The order of the levels of a harmonic trap with a Gaussian dimple

In the continuum in three dimensions, H = −½∇² + V(r) (ħ = 1, unit mass), with V(r) = r²/2 − e^(−8r²). A level's label starts with its number of radial nodes plus one. In what order do the lowest levels come, and how short a proof does each step have?

Bounds are rounded outwards (lower ones down, upper ones up), and each staircase's heights away from the curve that it bounds, sometimes with an extra margin. Gaps between levels come from the printed numbers.

At a fixed energy ε, the reduced radial function obeys w″ = Qw, with Q = ℓ(ℓ + 1)/r² + 2(V − ε). By Sturm's theorem its zeros count the sector's levels below ε, and raising Q can only remove zeros. So a staircase above Q can prove that one level is below ε, and a staircase below Q that the next is above. The table lists consecutive levels from a validated integration, with the running number of states, not counting spin. It then gives the uncertified kinetic energy, the gap to the next level, between the middles of their intervals and relative to the lower one's kinetic energy, a separating ε, and the fewest steps found for the two staircases, with at most 60 each and round radii.

level | E between | states | ⟨T⟩ | gap | ε | steps
1s | 1.4607 and 1.4608 | 1 | 0.778 | 133% | 2 | 4 + 3
1p | 2.495 and 2.496 | 4 | 1.25 | 77% | 3 | 8 + 7
2s | 3.4539 and 3.4540 | 5 | 1.78 | 2.6% | – | none found
1d | 3.4995 and 3.4996 | 10 | 1.75 | 57% | 4 | 8 + 8
2p | 4.49165 and 4.49166 | 13 | 2.26 | 0.37% | – | none found
1f | 4.49994 and 4.49995 | 20 | 2.25 | 42% | 5 | 8 + 9
3s | 5.4538 and 5.4539 | 21 | 2.77 | 1.6% | – | none found
2d | 5.49871 and 5.49872 | 26 | 2.75 | 0.047% | – | none found
1g | 5.49999 and 5.50000 | 35 | 2.75 | – | – | –

Three of these pairs of staircases are written out below. On a step of height ±k², let a be k times its length. Then y = w′/w becomes k(y + k tanh a)/(k + y tanh a) for +k², and k(y − k tan a)/(k + y tan a) for −k². w starts at zero, and the last step adds a zero if it's entered with y < −k. A wall is an infinitely high step, which starts w at zero or ends the count. Each row gives the radius where a step ends, its height (proved in interval arithmetic), a, the new y and the zeros so far. The proof itself uses unrounded a and y.

For 1p < 3, Q = 2/r² − 6 + r² − 2e^(−8r²), and a staircase above Q must give at least one zero:
r | height | a | y | zeros
0.32 | wall | – | ∞ | 0
0.6 | 12.76 | 1.000 | 4.690 | 0
0.88 | −0.19 | 0.1220 | 1.999 | 0
1.6 | −2.64 | 1.170 | −0.4701 | 0
1.95 | −1.67 | 0.4523 | −1.334 | 0
2.4 | 0.11 | 0.1492 | −3.178 | 0
3.4 | 5.74 | 2.396 | 2.697 | 1
∞ | wall | – | – | 1

For 2s > 3, Q = −6 + r² − 2e^(−8r²), and a staircase below Q must give at most one zero:
r | height | a | y | zeros
0.48 | −8.01 | 1.358 | 0.6101 | 0
1.5 | −6.09 | 2.517 | 2.906 | 1
1.9 | −3.76 | 0.7756 | 0.4068 | 1
2.25 | −2.4 | 0.5422 | −0.4546 | 1
2.65 | −0.94 | 0.3878 | −1.052 | 1
3.5 | 1.02 | 0.8585 | −1.270 | 1
∞ | 6.24 | – | k ≈ 2.498 | 1

For 1d < 4, Q = 6/r² − 8 + r² − 2e^(−8r²), and a staircase above Q must give at least one zero:
r | height | a | y | zeros
0.59 | wall | – | ∞ | 0
0.94 | 9.47 | 1.077 | 3.885 | 0
1.25 | −0.32 | 0.1754 | 1.707 | 0
1.95 | −2.59 | 1.127 | −0.5184 | 0
2.3 | −1.57 | 0.4385 | −1.372 | 0
2.75 | 0.36 | 0.2700 | −3.058 | 0
3.8 | 6.86 | 2.750 | 2.911 | 1
∞ | wall | – | – | 1

For 2p > 4, Q = 2/r² − 8 + r² − 2e^(−8r²), and a staircase below Q must give at most one zero:
r | height | a | y | zeros
0.4 | 4.1 | 0.8099 | 3.024 | 0
0.66 | −3.04 | 0.4533 | 1.179 | 0
2 | −5.18 | 3.050 | 1.458 | 1
2.3 | −3.51 | 0.5620 | 0.1865 | 1
2.6 | −2.34 | 0.4589 | −0.5370 | 1
2.9 | −0.95 | 0.2924 | −0.9955 | 1
3.4 | 0.64 | 0.4000 | −1.312 | 1
∞ | 3.73 | – | k ≈ 1.931 | 1

For 1f < 5, Q = 12/r² − 10 + r² − 2e^(−8r²), and a staircase above Q must give at least one zero:
r | height | a | y | zeros
0.82 | wall | – | ∞ | 0
1.2 | 8.51 | 1.109 | 3.630 | 0
1.5 | −0.22 | 0.1407 | 1.700 | 0
2.3 | −2.41 | 1.242 | −0.6769 | 0
2.65 | −1.26 | 0.3929 | −1.523 | 0
3.1 | 0.86 | 0.4173 | −3.285 | 0
4.1 | 7.53 | 2.744 | 3.009 | 1
∞ | wall | – | – | 1

For 3s > 5, Q = −10 + r² − 2e^(−8r²), and a staircase below Q must give at most two zeros:
r | height | a | y | zeros
0.4 | −12.1 | 1.391 | 0.6308 | 0
1.2 | −10.4 | 2.580 | 3.034 | 1
2.15 | −8.6 | 2.786 | 6.695 | 2
2.45 | −5.4 | 0.6971 | 1.392 | 2
2.7 | −4 | 0.5000 | 0.2167 | 2
2.95 | −2.8 | 0.4183 | −0.4985 | 2
3.2 | −1.3 | 0.2850 | −0.9550 | 2
3.6 | 0.2 | 0.1789 | −1.408 | 2
∞ | 2.9 | – | k ≈ 1.703 | 2